The one-dimensional soft-Coulomb model of [He–H–He–H]³⁺

Three electrons on a continuous line repel by w(r) = 1/√(r² + 1), in atomic units. Fixed nuclei of charges 2, 1, 2 and 1 at x = −4.5, −1.5, 1.5 and 4.5 attract each with v(x) = −2/√((x + 4.5)² + 1) − 1/√((x + 1.5)² + 1) − 2/√((x − 1.5)² + 1) − 1/√((x − 4.5)² + 1). E is the lowest doublet, and E′ the lowest quartet. Nuclear repulsion is not included.

Bounds, including those on v, orbital energies and Onsager's cost, are rounded outwards (lower ones down, upper ones up). Gaps and the percentage recovered come from the printed numbers.

Cutting the line at ±11 with Neumann conditions can only lower E, and v ≥ −0.633 outside. With one, two or three electrons out there, their repulsion dropped and the rest bounded as below, the energy is at least −4.634 − 0.633 = −5.267, −2.509 − 2 × 0.633 = −3.775 or −3 × 0.633 = −1.899. So a lower bound for |x| < 11 holds on the whole line, up to −5.267.

At the nuclei, v(−4.5) = −2 − 1/√10 − 2/√37 − 1/√82 = −2.755, v(−1.5) = −2/√10 − 1 − 2/√10 − 1/√37 = −2.429, v(1.5) = −2/√37 − 1/√10 − 2 − 1/√10 = −2.961 and v(4.5) = −2/√82 − 1/√37 − 2/√10 − 1 = −2.018. Inside the cuts, orbitals 1 to 5 have energies of at least −2.509, −2.327, −2.070, −1.801, −1.545. Dropping w gives E ≥ −2 × 2.509 − 2.327 = −7.345.

Onsager: w is positive definite, so the three electrons with countercharges 0.8, 0.6, 1.1 and 0.3 at −4.5, −1.5, 1.5 and 4.5 have energy ≥ 0, self-terms included. In place of their repulsion, v becomes −1.2/√((x + 4.5)² + 1) − 0.4/√((x + 1.5)² + 1) − 0.9/√((x − 1.5)² + 1) − 0.7/√((x − 4.5)² + 1), at a cost of ½(3 + 0.8² + 0.6² + 1.1² + 0.3²)w(0) + 1.47w(3) + 1.06w(6) + 0.24w(9) ≤ 3.316. The new levels inside the cuts give E ≥ −2 × 1.233 − 1.182 − 3.316 = −6.964, recovering 36% of w's effect (about 1.07).

A preliminary trial state gives E ≤ −6.27. Bazley's inequality w ≥ P[P(w + c)⁻¹P]⁻¹P − c holds for any projection P and shift c > 0. If P keeps the orbital products with energy under the cutoff −6.27 + 3c, all others stay at or above −6.27, and a finite matrix gives the bound. Projected singly, the pairs in the orbitals (1,1,2), even or odd under exchange, would trade means for harmonic means:
pair | number | ⟨w⟩ | 1/⟨1/(w + 0.1)⟩ − 0.1
(1,1) even | 1 | 0.695 | 0.610
(1,2) odd | 1.5 | 0.245 − 0.025 ≈ 0.220 | 0.202
(1,2) even | 0.5 | 0.245 + 0.025 ≈ 0.270 | 0.220
First order is about −7.345 + 0.695 + 1.5 × 0.220 + 0.5 × 0.270 ≈ −6.185. The cutoff −5.97 keeps 27 doublets and gives −6.288. The best trial state's main configurations in the first eight orbitals have these uncertified weights.
orbitals | energy | in that matrix's lowest state | in the best trial state
(1,1,2) | −2 × 2.509 − 2.327 = −7.345 | 0.8737 | 0.8521
(1,1,3) | −2 × 2.509 − 2.070 = −7.088 | 0.0608 | 0.0606
(1,2,4) | −2.509 − 2.327 − 1.801 = −6.637 | 0.0326 | 0.0379
(2,3,3) | −2.327 − 2 × 2.070 = −6.467 | 0.0078 | 0.0112
(1,1,4) | −2 × 2.509 − 1.801 = −6.819 | 0.0083 | 0.0086
(1,2,5) | −2.509 − 2.327 − 1.545 = −6.381 | 0.0050 | 0.0069
(1,2,2) | −2.509 − 2 × 2.327 = −7.163 | 0.0028 | 0.0047
all others | – | 0.0090 | 0.0180

Rayleigh–Ritz with walls at ±11 gives upper bounds, and gaps are relative to w's effect, 1.07.
c | cutoff | Neumann states | lower | upper | gap | time
0.1 | −5.97 | 27 | −6.288 | −6.267 | 2.0% | 50 ms
0.3 | −5.37 | 71 | −6.2801 | −6.2749 | 0.49% | 50 ms
0.7 | −4.17 | 252 | −6.2775 | −6.2761 | 0.13% | 0.095 s
1.5 | −1.77 | 1120 | −6.27666 | −6.27646 | 0.019% | 0.82 s
With fewer states, Neumann cuts at ±6 give −6.343 inside but only −6.369 outside, and walls there give −6.216. Neumann cuts at ±8 give −6.278 inside and −5.625 outside, and walls there give −6.275. Altogether −6.27666 ≤ E ≤ −6.27646.

The same method encloses the other state.
state | bound without w (inside the cuts) | main orbitals and weight | lower | upper | minus E
lowest quartet | −6.906 | (1,2,3), 91% | −6.063540 | −6.063498 | [0.212920, 0.213162]

Moving the four nuclei gives:
spacings | nuclear repulsion | that plus E | E′ − E
2, 2, 2 | 6w(2) + 5w(4) + 2w(6) = 4.2248 | [−3.17843, −3.17768] | [0.39466, 0.39551]
2.5, 2.5, 2.5 | 6w(2.5) + 5w(5) + 2w(7.5) = 3.4733 | [−3.28879, −3.28817] | [0.27565, 0.27643]
3, 3, 3 | 6w(3) + 5w(6) + 2w(9) = 2.940225 | [−3.33644, −3.33623] | [0.212920, 0.213162]
3.5, 3.5, 3.5 | 6w(3.5) + 5w(7) + 2w(10.5) = 2.5451 | [−3.36117, −3.36053] | [0.17274, 0.17346]
4.5, 4.5, 4.5 | 6w(4.5) + 5w(9) + 2w(13.5) = 2.0015 | [−3.3956, −3.3936] | [0.12220, 0.12427]
The total falls at each step outwards.